Rotating before bounding: a multi-spin Ising model in a transverse field on a strip of three triangles

Each site has a spin ½ with Pauli matrices X, Y, Z, and a string is a product of these. Enclose the lowest eigenvalue E₀ of
  (a) H = −2Z₁Z₂Z₃ − 2Z₂Z₃Z₄ − 2Z₃Z₄Z₅ − X₁ − X₂ − X₃ − X₄ − X₅
  (b) H = Z₁Z₂Z₃ + Z₂Z₃Z₄ + Z₃Z₄Z₅ − X₁ − X₂ − X₃ − X₄ − X₅

Bounds, including intermediate ones, are rounded outwards (lower ones down, upper ones up). Percentages come from the rounded numbers as printed.

(a) A sum Σ aP of mutually anticommuting strings squares to Σ a², so it is at least −√(Σ a²). Splitting the terms into such groups,
  −X₃ − 2Z₁Z₂Z₃ ≥ −√(1 + 4) = −√5
  −X₄ − 2Z₂Z₃Z₄ ≥ −√(1 + 4) = −√5
  −X₅ − 2Z₃Z₄Z₅ ≥ −√(1 + 4) = −√5
  −X₁ − X₂ ≥ −2 (term by term)
and E₀ ≥ −2 − 3√5 ≥ −8.7083.

A unitary U = exp(iθG/2) keeps the spectrum but changes this bound, so G and θ can be chosen to improve it. A string P that anticommutes with G becomes U†PU = cP + i·sPG, where c = cos θ and s = sin θ. G = Y₁Z₂Z₃ with c = 0.96, s = −0.28 sends
  −2Z₁Z₂Z₃ → −1.92Z₁Z₂Z₃ + 0.56X₁, −X₁ → −0.96X₁ − 0.28Z₁Z₂Z₃, −X₂ → −0.96X₂ + 0.28Y₁Y₂Z₃, −X₃ → −0.96X₃ + 0.28Y₁Z₂Y₃
and gives H′ = −2.2Z₁Z₂Z₃ − 0.4X₁ − 2Z₂Z₃Z₄ − 2Z₃Z₄Z₅ − 0.96X₂ + 0.28Y₁Y₂Z₃ − 0.96X₃ + 0.28Y₁Z₂Y₃ − X₄ − X₅.
G = Z₃Z₄Y₅ with c = 0.96, s = −0.28 sends
  −2Z₃Z₄Z₅ → −1.92Z₃Z₄Z₅ + 0.56X₅, −0.96X₃ → −0.9216X₃ + 0.2688Y₃Z₄Y₅, 0.28Y₁Z₂Y₃ → 0.2688Y₁Z₂Y₃ + 0.0784Y₁Z₂X₃Z₄Y₅, −X₄ → −0.96X₄ + 0.28Z₃Y₄Y₅, −X₅ → −0.96X₅ − 0.28Z₃Z₄Z₅
and gives H″ = −2.2Z₁Z₂Z₃ − 0.4X₁ − 2Z₂Z₃Z₄ − 2.2Z₃Z₄Z₅ − 0.4X₅ − 0.96X₂ + 0.28Y₁Y₂Z₃ − 0.9216X₃ + 0.2688Y₃Z₄Y₅ + 0.2688Y₁Z₂Y₃ + 0.0784Y₁Z₂X₃Z₄Y₅ − 0.96X₄ + 0.28Z₃Y₄Y₅.

Grouping again,
  −0.4X₁ + 0.28Y₁Y₂Z₃ ≥ −0.489
  −0.96X₂ − 2.2Z₁Z₂Z₃ ≥ −2.401
  −0.9216X₃ + 0.2688Y₁Z₂Y₃ − 2Z₂Z₃Z₄ + 0.28Z₃Y₄Y₅ ≥ −2.237
  −0.96X₄ − 2.2Z₃Z₄Z₅ ≥ −2.401
  −0.4X₅ + 0.0784Y₁Z₂X₃Z₄Y₅ + 0.2688Y₃Z₄Y₅ ≥ −0.489
so E₀ ≥ −8.017.

For an upper bound, use the original H and start from the state with X₁ = X₂ = X₃ = X₄ = X₅ = 1. Apply U in turn for
  G = Z₁Z₂Y₃, c₁ = 4/5, s₁ = 3/5
  G = Z₂Z₃Y₄, c₂ = 4/5, s₂ = 3/5
  G = Z₃Z₄Y₅, c₃ = 4/5, s₃ = 3/5
Only products of the fixed strings have nonzero means in the starting state, so ⟨Z₁Z₂Z₃⟩ = s₁ = 3/5, ⟨Z₂Z₃Z₄⟩ = s₂ = 3/5, ⟨Z₃Z₄Z₅⟩ = s₃ = 3/5, ⟨X₁⟩ = c₁ = 4/5, ⟨X₂⟩ = c₁c₂ = 16/25, ⟨X₃⟩ = c₁c₂c₃ = 64/125, ⟨X₄⟩ = c₂c₃ = 16/25, ⟨X₅⟩ = c₃ = 4/5. This gives ⟨H⟩ = −2·(3/5) − 2·(3/5) − 2·(3/5) − 4/5 − 16/25 − 64/125 − 16/25 − 4/5 = −6.992.

Hence −8.017 ≤ E₀ ≤ −6.992, a gap of 15% of the trial energy's depth below the spectrum's mean (at 0). Numerically (uncertified) E₀ ≈ −7.2218, so the lower bound has 78% of the slack.

(b) Grouping the terms,
  −X₃ + Z₁Z₂Z₃ ≥ −√(1 + 1) = −√2
  −X₄ + Z₂Z₃Z₄ ≥ −√(1 + 1) = −√2
  −X₅ + Z₃Z₄Z₅ ≥ −√(1 + 1) = −√2
  −X₁ − X₂ ≥ −2 (term by term)
and E₀ ≥ −2 − 3√2 ≥ −6.2427.

G = Z₁Y₂Z₃ with c = 0.6, s = −0.8 sends
  Z₁Z₂Z₃ → 0.6Z₁Z₂Z₃ − 0.8X₂, Z₂Z₃Z₄ → 0.6Z₂Z₃Z₄ − 0.8Z₁X₂Z₄, −X₁ → −0.6X₁ + 0.8Y₁Y₂Z₃, −X₂ → −0.6X₂ − 0.8Z₁Z₂Z₃, −X₃ → −0.6X₃ + 0.8Z₁Y₂Y₃
and gives H′ = −0.2Z₁Z₂Z₃ − 1.4X₂ + 0.6Z₂Z₃Z₄ − 0.8Z₁X₂Z₄ + Z₃Z₄Z₅ − 0.6X₁ + 0.8Y₁Y₂Z₃ − 0.6X₃ + 0.8Z₁Y₂Y₃ − X₄ − X₅.
G = Z₁X₂Y₄ with c = 0.6, s = 0.8 sends
  −0.2Z₁Z₂Z₃ → −0.12Z₁Z₂Z₃ + 0.16Y₂Z₃Y₄, −0.8Z₁X₂Z₄ → −0.48Z₁X₂Z₄ − 0.64X₄, Z₃Z₄Z₅ → 0.6Z₃Z₄Z₅ + 0.8Z₁X₂Z₃X₄Z₅, −0.6X₁ → −0.36X₁ − 0.48Y₁X₂Y₄, 0.8Z₁Y₂Y₃ → 0.48Z₁Y₂Y₃ + 0.64Z₂Y₃Y₄, −X₄ → −0.6X₄ + 0.8Z₁X₂Z₄
and gives H″ = −0.12Z₁Z₂Z₃ + 0.16Y₂Z₃Y₄ − 1.4X₂ + 0.6Z₂Z₃Z₄ + 0.32Z₁X₂Z₄ − 1.24X₄ + 0.6Z₃Z₄Z₅ + 0.8Z₁X₂Z₃X₄Z₅ − 0.36X₁ − 0.48Y₁X₂Y₄ + 0.8Y₁Y₂Z₃ − 0.6X₃ + 0.48Z₁Y₂Y₃ + 0.64Z₂Y₃Y₄ − X₅.

Grouping again,
  −0.36X₁ − 0.12Z₁Z₂Z₃ + 0.32Z₁X₂Z₄ ≥ −0.497
  −1.4X₂ + 0.8Y₁Y₂Z₃ + 0.6Z₂Z₃Z₄ ≥ −1.721
  −0.6X₃ + 0.48Z₁Y₂Y₃ + 0.16Y₂Z₃Y₄ ≥ −0.785
  −1.24X₄ − 0.48Y₁X₂Y₄ + 0.64Z₂Y₃Y₄ ≥ −1.476
  −X₅ + 0.8Z₁X₂Z₃X₄Z₅ + 0.6Z₃Z₄Z₅ ≥ −1.415
so E₀ ≥ −5.894.

For an upper bound, use the original H and start from the state with X₁ = X₂ = X₃ = X₄ = X₅ = 1. Apply U in turn for
  G = Y₃Z₄Z₅, c₁ = 24/25, s₁ = −7/25
  G = Y₂Z₃Z₄, c₂ = 24/25, s₂ = −7/25
  G = Y₁Z₂Z₃, c₃ = 24/25, s₃ = −7/25
Then ⟨Z₁Z₂Z₃⟩ = s₃ = −7/25, ⟨Z₂Z₃Z₄⟩ = s₂ = −7/25, ⟨Z₃Z₄Z₅⟩ = s₁ = −7/25, ⟨X₁⟩ = c₃ = 24/25, ⟨X₂⟩ = c₂c₃ = 576/625, ⟨X₃⟩ = c₁c₂c₃ = 13824/15625, ⟨X₄⟩ = c₁c₂ = 576/625, ⟨X₅⟩ = c₁ = 24/25. This gives ⟨H⟩ = −7/25 − 7/25 − 7/25 − 24/25 − 576/625 − 13824/15625 − 576/625 − 24/25 ≤ −5.4879.

Hence −5.894 ≤ E₀ ≤ −5.4879, a gap of 7.4% of the trial energy's depth below the spectrum's mean (at 0). Numerically E₀ ≈ −5.5256, so the lower bound has 91% of the slack.